Gd²⁵⁺ with a weaker or stronger exclusion principle

Gd²⁵⁺ (yttrium-like gadolinium) has 39 electrons and a fixed nucleus, with H = Σᵢ(−½∇ᵢ² − 64/rᵢ) + W (continuum, nonrelativistic, atomic units), where W sums 1/rᵢⱼ over 741 pairs. Suppose that the electrons were fermions with g spin states: g = 2 is the real case, and g = 39 has the same lowest energy as bosons. Bound the lowest energy E(g) for g = 1, 2, 4, 8, 12 and 39.

Bounds on energies and on their ratios are rounded outwards (lower ones down, upper ones up). Gaps and percentages come from the printed numbers.

Without W, shell n holds gn² particles at −2048/n²:

g | shell populations | Σ 1/(2n²) | E(g) ≥
1 | 1, 4, 9, 16, 9 | 109/50 | −8930
2 | 2, 8, 18, 11 | 107/32 | −13696
4 | 4, 16, 19 | 91/18 | −20708
8 | 8, 31 | 63/8 | −32256
12 | 12, 27 | 75/8 | −38400
39 | 39 | 39/2 | −79872

Smearing the 39 electrons to Gaussians of width s lowers their repulsion, and their difference from a screening charge (charges q shaped like exp(−r²/a²)) has a positive Coulomb energy. Dropping that square gives Onsager's inequality W ≥ Σᵢu(rᵢ) − D, with u(r) = maxₛ[Σq erf(r/√(a² + s²))/r − 1/(√(2π)s)] and D = ΣΣqq′/√(π(a² + a′²)). That leaves independent electrons, whose lowest levels we add up. This holds for every g, with g(2l + 1) places in each level of −½∇² − 64/r + u.

For g = 1, (q, a) = (1.9, 0.038), (6.2, 0.11), (16.4, 0.29), (14.5, 0.68) gives D ≤ 1830.89 and, per electron, the lower bounds 1s −1872.80, 2s −367.00, 2p³ −360.60, 3s −118.25, 3p³ −114.59, 3d⁵ −107.34, 4s −48.71, 4p³ −46.77, 4d⁵ −42.99, 4f⁷ −37.66, 5s −24.90, 5p³ −23.93, 5d⁵ −22.07, so E(1) ≥ −5194.95 − 1830.89 ≥ −7026. Hartree–Fock for 1s 2s 2p³ 3s 3p³ 3d⁵ 4s 4p³ 4d⁵ 4f⁷ 5s 5p³ 5d⁵ gives E(1) ≤ −6934.

For g = 2, (q, a) = (1.7, 0.023), (6.1, 0.066), (16.9, 0.18), (14.2, 0.45) gives D ≤ 2873.70 (the unrounded sum of self-energies near 50.1, 225, 633, 179 and cross terms near 167, 179, 60.5, 607, 215, 559) and, per electron, the lower bounds 1s² −1779.98, 2s² −312.58, 2p⁶ −300.12, 3s² −92.96, 3p⁶ −87.29, 3d¹⁰ −76.54, 4s² −39.10, 4p⁶ −36.71, 4d³ −32.39, so E(2) ≥ −7856.53 − 2873.70 ≥ −10731. Hartree–Fock for [Kr] 4d³ gives E(2) ≤ −10535.

For g = 4, (q, a) = (2.3, 0.017), (3.5, 0.041), (12.4, 0.083), (20.8, 0.25) gives D ≤ 4430.79 and, per electron, the lower bounds 1s⁴ −1652.41, 2s⁴ −256.55, 2p¹² −235.61, 3s⁴ −73.76, 3p¹² −66.68, 3d³ −54.76, so E(4) ≥ −11722.64 − 4430.79 ≥ −16154. Hartree–Fock for 1s⁴ 2s⁴ 2p¹² 3s⁴ 3p¹² 3d³ gives E(4) ≤ −15791.

For g = 8, (q, a) = (2.1, 0.012), (5.1, 0.025), (19, 0.079), (12.8, 0.14) gives D ≤ 7611.28 and, per electron, the lower bounds 1s⁸ −1461.16, 2s⁸ −183.19, 2p²³ −152.64, so E(8) ≥ −16665.52 − 7611.28 ≥ −24277. Hartree–Fock for 1s⁸ 2s⁸ 2p²³ gives E(8) ≤ −23595.

For g = 12, (q, a) = (3.3, 0.012), (7.2, 0.024), (15.5, 0.08), (13, 0.14) gives D ≤ 8621.89 and, per electron, the lower bounds 1s¹² −1380.92, 2s¹² −176.55, 2p¹⁵ −145.18, so E(12) ≥ −20867.34 − 8621.89 ≥ −29490. Hartree–Fock for 1s¹² 2s¹² 2p¹⁵ gives E(12) ≤ −28650.

For g = 39, (q, a) = (4.6, 0.0099), (20.2, 0.021), (14.1, 0.042) gives D ≤ 23549.11 (the unrounded sum of self-energies near 853, 7752, 1888 and cross terms near 4516, 1696, 6844) and, per electron, the lower bounds 1s³⁹ −824.38, so E(39) ≥ −32150.82 − 23549.11 ≥ −55700. Hartree–Fock for 1s³⁹ gives E(39) ≤ −53381. By hand, 39 copies of exp(−ζr) with ζ = 64 − 5 × 38/16 = 52.125 give −39ζ²/2 ≤ −52981.

Each gap, split by evaluating the steps in the determinant, against its exchange and self-interaction energy X (uncertified):

g | gap | gap/upper bound's size | smearing loss | dropped square | the rest | X | gap/X
1 | 92 | 1.3% | 34 | 57 | 1 | 165 | 0.56
2 | 196 | 1.9% | 85 | 108 | 3 | 208 | 0.94
4 | 363 | 2.3% | 164 | 196 | 3 | 260 | 1.4
8 | 682 | 2.9% | 302 | 374 | 6 | 346 | 2.0
12 | 840 | 2.9% | 365 | 468 | 7 | 375 | 2.2
39 | 2319 | 4.3% | 930 | 1367 | 22 | 613 | 3.8

Thomas–Fermi theory would make E proportional to g^(2/3), which ratios of the bounds can test.

g | (g/2)^(2/3) | E(g)/E(2), certified | that scaling is
1 | 0.630 | 0.646 to 0.667 | too small
4 | 1.587 | 1.471 to 1.534 | too large
8 | 2.520 | 2.198 to 2.305 | too large
12 | 3.302 | 2.669 to 2.800 | too large
39 | 7.245 | 4.974 to 5.288 | too large

So the exclusion principle costs Gd²⁵⁺ between 42650 and 45165 hartree.